The critical coupling of a confined well in two dimensions

(a) A particle in two dimensions is kept in r < 1, with ∂ψ/∂n = −4ψ at r = 1. It has H = p² − λv, with ħ = 1 and v = 1/r + 1. Enclose the coupling λ₁ above which it has a negative level.
(b) As in (a), with v = 1/r + 2.
(c) As in (a), with v = 1/r + 3.

Bounds are rounded outwards (lower ones down, upper ones up), and β is rounded up. Gaps and percentages come from the rounded numbers as printed.

(a) The lowest state f is radial. Here ∇²f = f″ + f′/r, with weight r. The wall sets f′(1) = −4f(1). Let G invert f ↦ −∇²f; here Grⁿ = ((n + 6)/4 − rⁿ⁺²)/((n + 2)²). Then 1/λ₁ is the top eigenvalue of the positive Birman–Schwinger operator K = Gv. The trace of K is (Gv)(0) = 5/4 + 3/8 = 13/8, so λ₁ ≥ 8/13 > 0.6153.

For f > 0 and g = Kf, −∇²g = vf, so Barta's inequality and the Rayleigh quotient of g give inf f/g ≤ λ₁ ≤ ∫vfg/∫vg². Integrals use ∫rⁿ = 1/(n + 2) with the weight.

With f = 3 − 2r², vf = 3/r + 3 − 2r − 2r² and g = (1/72)h, where h = 305 − 216r − 54r² + 16r³ + 9r⁴.
  (305 − 216r − 54r² + 16r³ + 9r⁴)(f/g − 7/10) = 5/2 + 756r/5 − 531r²/5 − 56r³/5 − 63r⁴/10 = r(1 − r)(1237/10 + 35r/2 + 63r²/10) + 55r/2 + 5/2 ≥ 0
  ∫vfh = 915 + 267/2 − 1420/3 − 73 + 123 + 103/6 − 50/7 − 9/4 = 53167/84
  ∫vh² = 93025 − 38735/2 − 39348 + 11701 + 34582/5 − 687 − 6332/7 − 107/2 + 41 + 81/10 = 718633/14
So λ₁ ≥ 7/10 = 0.7 and λ₁ ≤ 72·(53167/84)/(718633/14) < 0.8879.

By the trace, K's other eigenvalues are at most 13/8 − 718633/638004 ≤ 0.5 = β. This f has ∫vf² = 9 + 9/2 − 4 − 3 + 4/5 + 2/3 = 239/30, and Temple's inequality for K gives λ₁ ≥ (∫vfg − β∫vf²)/(∫vg² − β∫vfg) = (53167/6048 − 0.5·(239/30))/(718633/72576 − 0.5·(53167/6048)) > 0.8730.

So 0.8730 ≤ λ₁ ≤ 0.8879, a gap of 1.7% of λ₁ itself. Numerically (uncertified) λ₁ ≈ 0.88339. On the same scale the lower bounds 0.6153, 0.7000 and 0.8730 miss it by 30%, 21% and 1.2%, and the upper by 0.51%.

(b) The trace of K is (Gv)(0) = 5/4 + 3/4 = 2, so λ₁ ≥ 1/2 = 0.5.

With f = 3 − 2r², vf = 3/r + 6 − 2r − 4r² and g = (1/36)h, where h = 184 − 108r − 54r² + 8r³ + 9r⁴.
  (184 − 108r − 54r² + 8r³ + 9r⁴)(f/g − 27/46) = 1458r/23 − 927r²/23 − 108r³/23 − 243r⁴/46 = r(1 − r)(2313/46 + 459r/46 + 243r²/46) + 603r/46 ≥ 0
  ∫vfh = 552 + 390 − 1178/3 − 205 + 123 + 127/3 − 50/7 − 9/2 = 20917/42
  ∫vh² = 33856 + 13984 − 29232 − 452 + 33716/5 + 1032 − 932 − 209 + 41 + 81/5 = 124237/5
So λ₁ ≥ 27/46 > 0.5869 and λ₁ ≤ 36·(20917/42)/(124237/5) < 0.7216.

By the trace, K's other eigenvalues are at most 2 − 869659/627510 ≤ 0.62 = β. This f has ∫vf² = 9 + 9 − 4 − 6 + 4/5 + 4/3 = 152/15, and Temple's inequality for K gives λ₁ ≥ (∫vfg − β∫vf²)/(∫vg² − β∫vfg) = (20917/1512 − 0.62·(152/15))/(124237/6480 − 0.62·(20917/1512)) > 0.7127.

So 0.7127 ≤ λ₁ ≤ 0.7216, a gap of 1.2% of λ₁ itself. Numerically (uncertified) λ₁ ≈ 0.71890. On the same scale the lower bounds 0.5000, 0.5869 and 0.7127 miss it by 30%, 18% and 0.86%, and the upper by 0.38%.

(c) The trace of K is (Gv)(0) = 5/4 + 9/8 = 19/8, so λ₁ ≥ 8/19 > 0.4210.

With f = 3 − 2r², vf = 3/r + 9 − 2r − 6r² and g = (1/72)h, where h = 431 − 216r − 162r² + 16r³ + 27r⁴.
  (431 − 216r − 162r² + 16r³ + 27r⁴)(f/g − 1/2) = 1/2 + 108r − 63r² − 8r³ − 27r⁴/2 = r(1 − r)(169/2 + 43r/2 + 27r²/2) + 47r/2 + 1/2 ≥ 0
  ∫vfh = 1293 + 3231/2 − 3292/3 − 891 + 369 + 1183/6 − 150/7 − 81/4 = 121351/84
  ∫vh² = 185761 + 371091/2 − 217188 − 48797 + 293934/5 + 18495 − 59036/7 − 6153/2 + 369 + 2187/10 = 2403531/14
So λ₁ ≥ 1/2 = 0.5 and λ₁ ≤ 72·(121351/84)/(2403531/14) < 0.6059.

By the trace, K's other eigenvalues are at most 19/8 − 801177/485404 ≤ 0.73 = β. This f has ∫vf² = 9 + 27/2 − 4 − 9 + 4/5 + 2 = 123/10, and Temple's inequality for K gives λ₁ ≥ (∫vfg − β∫vf²)/(∫vg² − β∫vfg) = (121351/6048 − 0.73·(123/10))/(267059/8064 − 0.73·(121351/6048)) > 0.6001.

So 0.6001 ≤ λ₁ ≤ 0.6059, a gap of 0.96% of λ₁ itself. Numerically (uncertified) λ₁ ≈ 0.60413. On the same scale the lower bounds 0.4210, 0.5000 and 0.6001 miss it by 30%, 17% and 0.67%, and the upper by 0.29%.